Weighted clusters for the spin-1 bilinear-biquadratic model on the trillium lattice, b = −2

Spins 1 sit on the infinite trillium lattice (a chiral cubic net with three triangles at each site). Its 3D cell has four sites (A1 to A4), and A2(0,0,−1) is A2 shifted by (0,0,−1) cells. Each cell's twelve bonds are equivalent, with J = 1: A1–A2, A1–A2(0,0,−1), A1–A3, A1–A3(0,1,0), A1–A4, A1–A4(1,0,0), A2–A3, A2–A3(1,0,0), A2–A4(1,0,1), A2–A4(1,−1,1), A3–A4(0,−1,0), A3–A4(0,−1,1).
H = Σ J [Sᵢ·Sⱼ + b (Sᵢ·Sⱼ)²] counts each bond once, with b = −2 and ħ = 1. Bound the ground-state energy per site, e.

Bounds are rounded outwards (lower ones down, upper ones up), and a tiny safety margin can shift even round values. Gaps and percentages come from the printed numbers.

Let c be the mean of ⟨S·S⟩ over the bonds and q that of ⟨(S·S)²⟩ over the bonds. Then e = 3c − 6q. One bond has S·S = −2, −1, 1 at total spin 0, 1, 2, with levels −10, −3, −1. Term by term, e ≥ −3 × 10 = −30.0000.

Any state bounds e from above. These repeat a unit along the given cell vectors, perhaps with commuting or disjoint gates on top, so that interval arithmetic can evaluate them on the infinite lattice.
optimized unit | repeated by | e ≤
four unentangled spins | (1,0,0) (0,1,0) (0,0,1) | −12 + 10⁻⁶
two 10-site clusters | (2,2,−1) (1,0,1) (0,1,1) | −13.2917
two 10-site clusters joined by six 3-site gates | (1,0,1) (1,−1,−1) (0,2,−1) | −13.7797

For Anderson's cluster bound, spread one cell's total couplings, 12 for c and −24 for q, over the matching terms in a cluster, to make an operator W. Averaged over its symmetry copies, ⟨W⟩ = 4e in the ground state, so e ≥ λ/4 for its lowest eigenvalue λ. The weights can be tuned, and other terms added with weights that cancel over equivalent places, since neither changes that average. These are six of 42 clusters tried with tuned weights, each the best trade-off of bound and simplicity in its size range, except V, picked as a weaker contrast:
I, a triangle: A1, A2, A3
II, A1 with four of its six neighbours: A1, A2(0,0,−1), A4(1,0,0), A2, A3
III, A1 with its six neighbours: A1, A2, A3, A4, A2(0,0,−1), A3(0,1,0), A4(1,0,0)
IV, A1 with its six neighbours and one further site: A1, A2(0,0,−1), A4(1,0,0), A2, A3, A3(0,1,0), A4, A2(−1,0,−1)
V, a pentagon with three of its 15 neighbours: A1, A3, A2(−1,0,0), A1(−1,0,0), A4, A4(0,−1,1), A4(0,−1,0), A4(0,0,1)
VI, A1 with its six neighbours and two further sites: A1, A2(0,0,−1), A4(1,0,0), A2, A3, A3(0,1,0), A4, A2(−1,0,−1), A3(0,0,−1)

The table has certified lower bounds on e, with the number of free weights in brackets. The gap is from a row's best bound to the best trial state's energy, relative to 5.7797, that state's depth below the infinite-temperature energy −8.
cluster | sites | bonds | equal weights | tuned weights | added pair terms | added four-site terms | gap | seconds
I | 3 | 3 | −18.0001 | none free | none free | not run | 73% | <0.1
II | 5 | 6 | −17.4323 | −16.4365 (4) | none free | none free | 46% | 0.2
III | 7 | 9 | −17.1470 | −15.0459 (2) | none free | none free | 22% | 0.3
IV | 8 | 10 | −17.6153 | −15.0460 (18) | −14.9917 (44) | −14.9852 (134) | 21% | 45
V | 8 | 9 | −18.0148 | −16.2992 (8) | −15.8502 (20) | −15.8373 (34) | 36% | 4
VI | 9 | 12 | −17.2621 | −15.0438 (22) | −14.9640 (60) | not run | 20% | 37
On VI, tuned weights close 64% of the gap from −17.2621 and added pair terms 2.3%. The 7 sites of III beat the 8 of V by 0.7914.

Number the sites of III from 1 to 7. Each row's terms share its weight evenly.
for | terms | equal weight | mean in a ground state of that W | tuned weight
c | 1–2, 1–3, 1–4, 1–5, 1–6, 1–7 | 8 | −0.266 | 3.2
c | 2–3, 4–6, 5–7 | 4 | −1.416 | 8.8
q | 1–2, 1–3, 1–4, 1–5, 1–6, 1–7 | −16 | 2.092 | −31.2
q | 2–3, 4–6, 5–7 | −8 | 3.416 | 7.2
Equal weights let q be 2.092 on 1–2 but 3.416 on the equivalent 2–3. Tuning gives these two terms the weights −5.2 and 2.4, and both means become 2.299 in a mixture of the tuned W's lowest states. For total Sᶻ = 0, 1, 2, 3, 4, W's lowest levels are −60.1893, −60.1893, −60.1893, −60.1770, −60.1519, and no other sector goes below the least of them. With these rounded weights, interval Cholesky factorization proves W ≥ −60.1894, so e ≥ −15.0474. The table's −15.0459 comes from a separate certificate, with the weights tuned to seven decimals.

The best lower bound is the table's entry for VI with added pair terms, whose certificate isn't printed. So −14.9640 ≤ e ≤ −13.7797, which is 1.7797 to 2.9640 below the unentangled state's −12. Diagonalizing 12 sites with periods (1,1,−1) (1,0,1) (0,1,1) gives an uncertified −14.6828.
uncertified mean | optimum of cluster VI | best trial state | difference × coefficient in e
c | −0.4625 | −0.3192 | 0.4299
q | 2.2627 | 2.1370 | 0.7542
The last column adds up to 1.1841, which differs from cluster VI's gap of 1.1843 as its optimum's means are only approximate.

Retuning cluster III, without added terms, at other values of b gives these bounds, beside its uncertified means:
b | e ≥ | c | q
−3.5 | −25.4660 | −0.37 | 2.32
−3 | −21.9870 | −0.37 | 2.32
−2.5 | −18.5094 | −0.38 | 2.32
−1.5 | −11.6203 | −0.47 | 2.27
−1 | −8.2542 | −0.53 | 2.22
0 | −2.0884 | −0.70 | 1.54
Used as a trial state at another b, the original ground state has energy e + (3q)(b + 2), which can't be below that row's bound. Since e ≤ −13.7797, b = 0 gives q ≥ (−2.0884 + 13.7797)/6 ≥ 1.948 and b = −3.5 gives q ≤ (−25.4660 + 13.7797)/(−4.5) ≤ 2.597.